Free energy of the spin-½ Heisenberg antiferromagnet on the bilayer square lattice with two types of bond at T = 3

The infinite bilayer square lattice has sites A and B in each cell (x,y). With a bare letter meaning cell 0, the bonds of type 1 are the translates of A–A(1,0), A–A(0,1) and A–B; those of type 2 are the translates of B–B(1,0) and B–B(0,1). Each site has Pauli matrices σ = (X, Y, Z), and H is the sum of σᵢ·σⱼ over bonds of type 1 and (1/2) σᵢ·σⱼ over bonds of type 2. Bound f = −T ln tr e^(−H/T) per site.

Bounds are rounded outwards (lower ones down, upper ones up). Gaps and their scale Δ come from the printed numbers, and Δ is rounded up.

Cover the lattice with copies of a tile of N sites. The product of their Gibbs states gives Nf ≤ −T ln tr e^(−H_tile/T) + ⟨cut bonds⟩ (Gibbs–Bogoliubov). For a lower bound, put bonds related by H's symmetries in one class, and divide each coupling in the tile by the share of its class that the tiles keep. H is then the mean of that tiling's symmetric images, and as f is concave in H, Nf is at least the scaled tile's free energy.

The tile 1 = A, 2 = B has these levels.
total spin 0: −3
total spin 1: 1
The trace is e^(1) + 3e^(−1/3) ≈ 4.8679, and the cut bonds average zero, so f ≤ −2.3739. It lacks a class of bond, and so gives no lower bound.

The tile 1 = A(0,−1), 2 = B(0,−1), 3 = A, 4 = B, repeated by (1,0) and (0,2), has these levels.
total spin 0: (−7 − 2√13)/2, (−7 + 2√13)/2
total spin 1: (−3 − 2√5)/2, −1/2, (−3 + 2√5)/2
total spin 2: 7/2
The trace is e^(2.36852) + 3e^(1.24536) + 3e^(1/6) + e^(−0.0352) + 3e^(−0.2454) + 5e^(−7/6) ≈ 29.518, so f ≤ −2.5387. Scaling 1–3, 2–4 by 4 makes the trace e^(6.19434) + 3e^(3.4907) + 3e^(0.509) + e^(−0.86) + 3e^(−4/3) + 5e^(−8/3) ≈ 594.95, so f ≥ −4.7914.

The tile 1 = A(0,−1), 2 = B(0,−1), 3 = A, 4 = B, 5 = A(0,1), 6 = B(0,1), repeated by (1,0) and (0,3), has these levels.
total spin 0: the characteristic polynomial has the factor E³ + 14E² + 31E − 18, and the levels are −11.046, −2 − √5, −3.429, −2 + √5, 0.475
total spin 1: −8.042, −5.967, (−1 − √57)/2, −3.744, −2.285, 0.327, 0.432, 2.279, (−1 + √57)/2
total spin 2: −3, (5 − √17)/2, 2 (×2), (5 + √17)/2
total spin 3: 6
With them unrounded, the trace is e^(3.68) + 3e^(2.68) + 3e^(1.99) + 3e^(1.42) + e^(1.41) + … ≈ 176.6, so f ≤ −2.5869. Scaling 1–3, 2–4, 3–5, 4–6 by 3 makes the trace e^(7.20) + 3e^(6.01) + 3e^(4.27) + e^(3.87) + 3e^(3.48) + … ≈ 3058.6, so f ≥ −4.0129.

These are the bounds from the tiles found to keep the most squared coupling, with times that leave out that search.
N | bonds kept | f ≥ | f ≤ | time
2 | 1 of 5 | – | −2.3739 | <0.01 s
4 | 4 of 10 | −4.7914 | −2.5387 | 0.01 s
6 | 7 of 15 | −4.0129 | −2.5869 | 0.02 s
8 | 12 of 20 | −3.6209 | −2.6983 | 0.03 s
12 | 20 of 30 | −3.4268 | −2.7459 | 2 s

Now order the sites by y, then x, then letter. Give each a shield, a few earlier sites, and let h be its bonds to earlier sites. By strong subadditivity, f is at least the mean over sites of ⟨h⟩ − T[S(site and shield) − S(shield)]. Each term alone is at least −T ln λmax(R), where R is e^(−h/T) traced over the site.
A has the earlier neighbours A(−1,0), A(0,−1), and R has eigenvalues 2.000, 3.214 (×3). Its shield then grows by A(1,−1), B(−1,0), B(0,−1), A(2,−1).
B has the earlier neighbours A, B(−1,0), B(0,−1), and R has eigenvalues 2.145 (×2), 2.434 (×2), 2.999 (×4). Its shield then grows by B(1,−1), A(1,−1), A(−1,0).
So −(3/2) ln(3.214 × 2.999) gives f ≥ −3.40. The Markov entropy decomposition instead minimizes that mean over density matrices that agree wherever their images under H's symmetries overlap, with shields grown to k sites. Its gap to the best tiling's f ≤ −2.7459 is given relative to Δ = 1.02, the most that the best lower bound lets f lie below −T ln 2.
k | unknown averages | f ≥ | gap/Δ | time
2 | 9 | −3.3763 | 62% | 0.1 s
3 | 14 | −3.2722 | 52% | 0.2 s
4 | 49 | −3.1781 | 42% | 0.3 s
5 | 166 | −3.1287 | 38% | 2 s
6 | 640 | −3.0934 | 34% | 11 s

These are some uncertified averages in the density matrices that attain those bounds, with a dash where none of them holds the sites.
average | k = 2 | k = 3 | k = 6
⟨XX⟩ on A, A(1,0) | −0.454 | −0.414 | −0.384
⟨XX⟩ on A, B | −0.417 | −0.417 | −0.369
⟨XX⟩ on B, B(1,0) | −0.331 | −0.331 | −0.232
⟨ZZ⟩ on A, A(1,−1) | 0.333 | 0.234 | 0.200
⟨ZZ⟩ on A(−1,0), A(1,−1) | – | −0.372 | −0.189
⟨ZZ⟩ on A, B(−1,0) | 0.325 | 0.325 | 0.177
⟨ZZ⟩ on B(−1,0), B(0,−1) | 0.333 | 0.333 | 0.148

With translations as the only lattice symmetry, k = 5 gives −3.1330. For comparison, the high-temperature series −T ln 2 − (21/8)T⁻¹ − (13/8)T⁻² + (191/64)T⁻³ is no bound. It is set beside the bounds on f here.
T | k = 5 ≥ | tiles ≤ | series
12 | −8.549 | −8.478 | −8.546
6 | −4.648 | −4.490 | −4.628
3 | −3.129 | −2.745 | −3.024
3/2 | −2.900 | −2.206 | −2.628
3/4 | −2.997 | −2.113 | 0.165